Moment hierarchy for the spin-1/2 Heisenberg model on the pendant-spin lonsdaleite lattice, J = (1, 1, 1)

Spins 1/2 sit on the infinite lonsdaleite lattice with one extra site hanging from every site. Its 3D cell has eight sites (A1 to A4, B1 to B4), and A2(−1,0,0) is A2 shifted by (−1,0,0) cells. Each cell's twelve bonds form three symmetry classes:
class 1, J₁ = 1: A1–A2, A1–A2(−1,0,0), A1–A2(0,1,0), A3–A4, A3–A4(−1,0,0), A3–A4(0,1,0) (making sheets)
class 2, J₂ = 1: A1–A3, A2–A4(0,0,−1) (making dimers)
class 3, J₃ = 1: A1–B1, A2–B3, A3–B4, A4–B2 (to the pendant sites, making dimers)
H = Σ J Sᵢ·Sⱼ counts each bond once, with ħ = 1. Bound the ground-state energy per site, e.

Bounds and proved ranges are rounded outwards (lower ends down, upper ends up), and a tiny safety margin can shift even round values. Gaps and percentages come from the printed numbers.

Let c₁, c₂, c₃ be the means of ⟨S·S⟩ over each class. Then e = 0.75 c₁ + 0.25 c₂ + 0.5 c₃. Squares give a first bound. Their four-spin terms cancel by S×S = iS, and an unbonded pair is given its extreme S·S.
Let S be A1's spin, and L₁ the sum over A2, A2(−1,0,0), A2(0,1,0), L₂ the spin of A3 and L₃ the spin of B1. For U = −2.04 S − 0.21 L₁ − 0.21 L₂ − 0.5 L₃ + iS×(0.42 L₁ + 0.42 L₂ + L₃) and V = 1.02 + S·(0.42 L₁ + 0.42 L₂ + L₃),
  0 ≤ U†·U + V² = 4.1616 + 3.0744 S·L₁ + 3.0744 S·L₂ + 6.16 S·L₃ + 0.1764 L₁² + 0.3528 L₁·L₂ + 0.84 L₁·L₃ + 0.1764 L₂² + 0.84 L₂·L₃ + L₃².
On average S·L₁ = 3c₁, S·L₂ = c₂, S·L₃ = c₃, L₁² ≤ 3.75, L₁·L₂ ≤ 0.75, L₁·L₃ ≤ 0.75, L₂² = 0.75, L₂·L₃ ≤ 0.25 and L₃² = 0.75, so 9.2232 c₁ + 3.0744 c₂ + 6.16 c₃ ≥ −6.81.
Multiplying by 0.08132 gives e ≥ −0.55379 + R, with the remainder R = −0.00004 c₁ − 0.00002 c₂ − 0.00094 c₃ (rounded away from zero). Since c₁ ≤ 1/4, c₂ ≤ 1/4 and c₃ ≤ 1/4, R ≥ −0.00025. So e ≥ −0.5541.

Any state bounds e from above. These repeat a unit along the given cell vectors, perhaps with commuting or disjoint gates on top, so that interval arithmetic can evaluate them on the infinite lattice.
optimized unit | repeated by | e ≤
eight unentangled spins | (1,0,0) (0,1,0) (0,0,1) | −0.375 + 10⁻⁶
eight spins with 12 commuting gates exp(−iθSᶻSᶻ), one a bond, in local axes | (1,0,0) (0,1,0) (0,0,1) | −0.4837
two 12-site clusters | (1,3,0) (1,0,0) (0,0,1) | −0.4666
one 16-site cluster joined by two 4-site gates | (1,2,0) (1,1,−1) (1,0,0) | −0.4850

The matrix ⟨P†Q⟩ over any list of operators is positive semidefinite in every state. A ground state averaged over symmetries keeps its energy, so entries can be equated under translations and 24 point operations, and many vanish or coincide by spin symmetries and time reversal. Optimizing over the remaining entries, or moments, is a semidefinite program, whose dual certificate is verified in interval arithmetic. Lists are centred on A1 and B1, with 1 included, and reach is the sum of an operator's sites' distances from the centre, in bonds. For example, with A1, A2, A3 as sites 0 to 2, the matrix's real part, summed over components, includes
P \ Q | S₀ | S₁ | S₂ | iS₀×S₁ | iS₀×S₂
S₀ | 3/4 | c₁ | c₂ | −c₁ | −c₂
S₁ | c₁ | 3/4 | ⟨S₁·S₂⟩ | c₁ | 0
S₂ | c₂ | ⟨S₁·S₂⟩ | 3/4 | 0 | c₂
iS₀×S₁ | −c₁ | c₁ | 0 | 3/8 − (1/2)c₁ | (1/2)⟨S₁·S₂⟩
iS₀×S₂ | −c₂ | 0 | c₂ | (1/2)⟨S₁·S₂⟩ | 3/8 − (1/2)c₂

rung | operators added (how many at each centre) | moments | e ≥ | relative gap to −0.4850 | uncertified c₁, c₂, c₃ | seconds
1 | Sᵢ to reach 1 (6+2) | 7 | −1.1251 | 132% | −0.750, −0.750, −0.750 | <0.1
2 | Sᵢ to reach 3 (59+22) | 96 | −1.1251 | 132% | −0.750, −0.750, −0.750 | <0.1
3 | Sᵢ·Sⱼ on bonds to reach 3 (21+5) | 127 | −0.7389 | 52% | −0.459, −0.459, −0.559 | <0.1
4 | Sᵢ×Sⱼ on bonds to reach 5 (69+21) | 385 | −0.5218 | 7.6% | −0.295, −0.295, −0.454 | 0.3
5 | rank-2 SᵢSⱼ on bonds to reach 3 (21+5) | 385 | −0.5218 | 7.6% | −0.295, −0.295, −0.454 | 0.3
6 | products of spins two steps apart to reach 2 (78+12) | 869 | −0.5110 | 5.4% | −0.273, −0.273, −0.476 | 1
7 | three-spin products to reach 3 (104+16) | 1181 | −0.5084 | 4.8% | −0.270, −0.270, −0.476 | 4
8 | Sᵢ to reach 5 (239+128); Sᵢ·Sⱼ on bonds to reach 7 (158+69); Sᵢ×Sⱼ on bonds to reach 7 (158+69); rank-2 SᵢSⱼ on bonds to reach 7 (158+69) | 4327 | −0.5054 | 4.2% | −0.269, −0.269, −0.473 | 61
Rank 2 is the symmetric traceless part of the tensor product, and pairs two steps apart get all three products. Three-spin products live on connected triples, as Sᵢ(Sⱼ·Sₖ) and Sᵢ·(Sⱼ×Sₖ). The levels of a two-arm star require c₂ + c₃ ≥ −1, but rungs 1, 2 and 3 have −1.500, −1.500 and −1.018. Rung 4 has −0.749.

Starting from rung 7's −0.5084, each group of operators is either dropped or extended by one shell, and the extensions' gains were used to choose rung 8:
operators | e ≥ if dropped | next reach (how many) | moments | e ≥ if extended
Sᵢ | −0.5151 | 4 (128+59) | 1838 | −0.5068
Sᵢ·Sⱼ on bonds | −0.5084 | 5 (69+21) | 1412 | −0.5083
Sᵢ×Sⱼ on bonds | −0.5157 | 7 (158+69) | 2024 | −0.5069
rank-2 SᵢSⱼ on bonds | −0.5084 | 5 (69+21) | 1412 | −0.5084
products of spins two steps apart | −0.5106 | 4 (330+78) | 3131 | −0.5069
three-spin products | −0.5110 | 5 (200+40) | 2926 | −0.5077
Dropping Sᵢ×Sⱼ on bonds costs most, 0.0073 or 31% of that rung's gap. Adding Sᵢ·Sⱼ on bonds gained 0.3862 at first, but none of that is lost by dropping them now.

Rung 8 raises the −0.5541 worked out above to −0.5054, with a separate certificate that isn't printed. So −0.5054 ≤ e ≤ −0.4850, which is 0.1100 to 0.1304 below the unentangled state's −0.375. Quantum Monte Carlo on 1152 sites at temperature 1/40 gives an uncertified −0.4952 ± 0.0001, 50% of the way from the lower bound to the upper. Minimizing and maximizing a mean under rung 7 and e ≤ −0.4850 bounds it too.
symmetry-averaged mean | rung 8, uncertified | best trial state | proved range
c₁ | −0.269 | −0.249 | −0.344 to −0.156
c₂ | −0.269 | −0.268 | −0.438 to −0.082
c₃ | −0.473 | −0.463 | −0.628 to −0.317
S·S on A1–B3 (2 steps) | 0.206 | not run | 0.113 to 0.243
S·S on A1–B4 (2 steps) | 0.206 | not run | ≥ 0.028
S·S on A1–A3(0,0,−1) (3 steps) | −0.153 | not run | −0.335 to 0.113
S·S on A1–A3(1,0,0) (3 steps) | −0.150 | not run | not run
S·S on A1–B4(0,0,−1) (4 steps) | 0.171 | not run | not run

At other values of the spin S, rung 7 and a state with commuting gates, its repeating unit and angles chosen afresh for each row, give these bounds, beside the rung's uncertified means, all divided by S²:
S | e/S² ≥ | e/S² ≤ | relative gap | c₁ | c₂ | c₃ | S·S on A1–B3
1 | −1.7426 | −1.6980 | 2.6% | −1.07 | −1.07 | −1.35 | 0.93
3/2 | −1.6560 | −1.6285 | 1.7% | −1.05 | −1.05 | −1.22 | 0.95
2 | −1.6148 | −1.5952 | 1.2% | −1.04 | −1.04 | −1.16 | 0.96
5/2 | −1.5908 | −1.5755 | 0.97% | −1.03 | −1.03 | −1.12 | 0.97
3 | −1.5751 | −1.5626 | 0.80% | −1.02 | −1.02 | −1.10 | 0.98